Casimir bounds for a Heisenberg magnet on a graph of seven sites and eight bonds

Site i has spin sᵢ and spin vector Sᵢ (ħ = 1). Enclose the lowest eigenvalue E₀ of
  (a) H = 3S₁·S₂ + 3S₁·S₃ + 2S₂·S₄ + 3S₃·S₄ + S₃·S₅ + S₄·S₆ + 3S₅·S₆ + 3S₆·S₇, with spin 1 on site 1; 2 on sites 2, 4, 5, 6 and 7; 3/2 on site 3
  (b) H = −S₁·S₂ − S₁·S₃ + 3S₂·S₄ − S₃·S₄ + 2S₃·S₅ + 2S₄·S₆ + 3S₅·S₆ − S₆·S₇, with all spins 1/2
  (c) H = −S₁·S₂ + S₁·S₃ − S₂·S₄ + S₃·S₄ + S₃·S₅ + 2S₄·S₆ + S₅·S₆ + 2S₆·S₇, with spin 1 on sites 1, 6 and 7; 1/2 on sites 2, 3, 4 and 5

Bounds are rounded outwards (lower ones down, upper ones up). Percentages come from the rounded numbers as printed.

(a) Giving each term its own lowest eigenvalue, E₀ ≥ −177/2. Larger blocks can do better, and the addition of angular momenta solves some of them.

If the spins of two groups of sites add up to p ≥ q, the scalar product of their spin vectors is at least −q(p + 1). Allowing stars (a site with some of its neighbours), write H as the sum of the left sides in
  S₁·S₂ ≥ −1·3 = −3
  2S₁·(S₂ + S₃) ≥ −2·1·(9/2) = −9
  S₃·(S₁ + S₄ + S₅) ≥ −(3/2)·6 = −9
  S₄·(S₂ + S₃) ≥ −2·(9/2) = −9
  S₄·(S₂ + S₃ + S₆) ≥ −2·(13/2) = −13
  3S₆·(S₅ + S₇) ≥ −3·2·5 = −30
The shared terms add up: 1 + 2 = 3 for S₁·S₂; 2 + 1 = 3 for S₁·S₃; 1 + 1 + 1 = 3 for S₃·S₄; 1 + 1 = 2 for S₂·S₄. So E₀ ≥ −73. Allowing bipartite blocks (two groups with every bond between them) gains nothing.

For an upper bound, take the state with
  S₁ + S₄ (spin 3) and S₂ + S₃ (spin 7/2) coupled to spin 1/2 up, with scalar product −27/2 and ⟨S₁ᶻ⟩ = −1/3, ⟨S₂ᶻ⟩ = 6/7, ⟨S₃ᶻ⟩ = 9/14, ⟨S₄ᶻ⟩ = −2/3
  S₅ + S₇ (spin 4) and S₆ coupled to spin 2 down, with scalar product −10 and ⟨S₅ᶻ⟩ = ⟨S₇ᶻ⟩ = −5/3, ⟨S₆ᶻ⟩ = 4/3
In a group of sites at its largest spin p, Sᵢ acts as sᵢ/p times the group's spin, and an inner bond gives sᵢsⱼ. The moments follow from a rule: if spins p and q are coupled to total spin S with Sᶻ = S, the first has the mean z component [S(S+1) + p(p+1) − q(q+1)]/(2S + 2). A bond between separate factors of the state gives ⟨Sᵢᶻ⟩⟨Sⱼᶻ⟩. This gives ⟨H⟩ = 3·(−18/7) + 3·(−27/14) + 2·(−36/7) + 3·(−27/7) + (9/14)·(−5/3) + (−2/3)·(4/3) + 3·(−5) + 3·(−5) = −4241/63 ≤ −67.3174.

Hence −73 ≤ E₀ ≤ −67.3174, a gap of 8.4% of the trial energy's depth below the spectrum's mean (at 0). Numerically (uncertified) E₀ ≈ −70.5188, so the upper bound has 56% of the slack.

(b) Term by term, E₀ ≥ −17/2.

Allowing stars, write H as the sum of the left sides in
  −S₁·S₂ ≥ −1/4
  −S₁·S₃ ≥ −1/4
  −S₃·S₄ ≥ −1/4
  −S₆·S₇ ≥ −1/4
  2S₂·S₄ ≥ −2·(1/2)·(3/2) = −3/2
  S₄·(S₂ + S₆) ≥ −(1/2)·2 = −1
  2S₅·(S₃ + S₆) ≥ −2·(1/2)·2 = −2
  S₆·(S₄ + S₅) ≥ −1
Here 2 + 1 = 3 for S₂·S₄, S₅·S₆; 1 + 1 = 2 for S₄·S₆. So E₀ ≥ −13/2 = −6.5. Allowing bipartite blocks gains nothing.

For an upper bound, take the state with
  S₅ and S₃ + S₆ (spin 1) coupled to spin 1/2 up, with scalar product −1 and ⟨S₃ᶻ⟩ = ⟨S₆ᶻ⟩ = 1/3, ⟨S₅ᶻ⟩ = −1/6
  the singlet S₂·S₄ = −3/4
  S₁ᶻ = S₇ᶻ = 1/2
This gives ⟨H⟩ = −(1/2)·(1/3) + 3·(−3/4) + 2·(−1/2) + 3·(−1/2) − (1/3)·(1/2) = −61/12 ≤ −5.0833.

Hence −6.5 ≤ E₀ ≤ −5.0833, a gap of 28% of the trial energy's depth below the spectrum's mean (at 0). Numerically E₀ ≈ −5.3888, so the lower bound has 78% of the slack.

(c) Term by term, E₀ ≥ −41/4.

Allowing stars, write H as the sum of the left sides in
  −S₁·S₂ ≥ −1/2
  −S₂·S₄ ≥ −1/4
  S₃·(S₁ + S₄ + S₅) ≥ −(1/2)·3 = −3/2
  S₆·(S₄ + S₇) ≥ −1·(5/2) = −5/2
  S₆·(S₄ + S₅ + S₇) ≥ −1·3 = −3
Here 1 + 1 = 2 for S₄·S₆, S₆·S₇. So E₀ ≥ −31/4 = −7.75. Allowing bipartite blocks gains nothing.

For an upper bound, take the state with
  S₃ and S₁ + S₅ (spin 3/2) coupled to spin 1 up, with scalar product −5/4 and ⟨S₁ᶻ⟩ = 5/6, ⟨S₃ᶻ⟩ = −1/4, ⟨S₅ᶻ⟩ = 5/12
  S₄ + S₇ (spin 3/2) and S₆ coupled to spin 1/2 up, with scalar product −5/2 and ⟨S₄ᶻ⟩ = 5/18, ⟨S₆ᶻ⟩ = −1/3, ⟨S₇ᶻ⟩ = 5/9
  S₂ᶻ = 1/2
This gives ⟨H⟩ = −(5/6)·(1/2) − 5/6 − (1/2)·(5/18) + (−1/4)·(5/18) − 5/12 + 2·(−5/6) + (5/12)·(−1/3) + 2·(−5/3) = −505/72 ≤ −7.0138.

Hence −7.75 ≤ E₀ ≤ −7.0138, a gap of 10% of the trial energy's depth below the spectrum's mean (at 0). Numerically E₀ ≈ −7.4091, so the upper bound has 54% of the slack.